Proving the ground-state spin of a seven-site cluster with 13 bonds as a site energy varies

The seven sites have one orbital each, and the 13 bonds are 1–2–…–7, 1–7, 2–6, 3–5, 3–7, 4–6, 4–7 and 5–7. The Hamiltonian is H = −t Σ hᵢⱼ + U Σ nᵢ↑nᵢ↓ + V Σ (nᵢ − 1)(nⱼ − 1), where hᵢⱼ = Σσ (c†ᵢσ cⱼσ + h.c.) hops along a bond. Here t = 1, U = 12 and V = 3 on the bonds, so energies are in units of t.

Let H(λ) be this Hamiltonian with the energy of sites 4 and 5 raised by λ. E(S) is the finite model's lowest energy with five electrons and total spin S. Which spin is lowest at each point of 4 ≤ λ ≤ 6?

Lower bounds are rounded down, intervals where the spin is proved are rounded inwards, and those that contain a crossing outwards. Percentages come from the printed intervals.

Values on a grid prove nothing in between, but each E is a minimum of functions linear in λ, and so is concave. It therefore lies above the chord through any two lower bounds, between their points, and below the straight line ⟨H(λ)⟩ of any one trial state, whose slope is that state's occupation of the shifted sites. The lower bounds below come from verified Cholesky factorizations (the numbers of multiplets are 490 for S = 1/2 and 224 for S = 3/2; 0.4 s in all), and the lines from the lowest state at each point, rounded upwards.

λ | E(1/2) ≥ | line above E(1/2) | E(3/2) ≥ | line above E(3/2) | other spins ≥
4 | −1.3266 | −4.095 + 0.6922λ | −1.4829 | −4.183 + 0.6751λ | 1.3860
5 | −0.7711 | −2.8398 + 0.4138λ | −0.8793 | −3.5393 + 0.5321λ | 1.9038
5.7 | −0.5281 | −2.2095 + 0.2951λ | −0.5407 | −3.0295 + 0.4367λ | 2.0490
6 | −0.4445 | −2.0249 + 0.2635λ | −0.4155 | −2.8093 + 0.399λ | 2.0953

The lines above E(3/2) from λ = 4 and 5 meet at λ ≈ 4.5014, at a height of −1.1441. The nearest rival chord, under E(1/2), is at −1.0481 there and clears both ends too, so S = 3/2 on that whole interval. Between λ = 5.7 and 6, the chord under E(1/2) minus the line −3.0295 + 0.4367λ above E(3/2) goes from 0.01221 to −0.0352, which gives S = 3/2 from 5.7 up to 5.777. Between λ = 6 and 5.7, the chord under E(3/2) minus the line −2.0249 + 0.2635λ above E(1/2) goes from 0.0284 to −0.01775, which gives S = 1/2 from 6 down to 5.816. The points were chosen one at a time, each near the middle of a long stretch that was still open. Using every interval's chords and the lines from its two ends, they decide this much:

point added | proved | share of the range left open
4 and 6 | S = 3/2 on (4, 4.66); S = 1/2 on (5.9, 6) | 62%
5 | S = 3/2 on (4, 5.59); S = 1/2 on (5.86, 6) | 14%
5.7 | S = 3/2 on (4, 5.777); S = 1/2 on (5.809, 6) | 1.6%

The quartet and the doublet cross somewhere in 5.777 ≤ λ ≤ 5.809. At λ = 5.7 their lines' slopes are 0.4367 and 0.2951, so raising λ favours the doublet.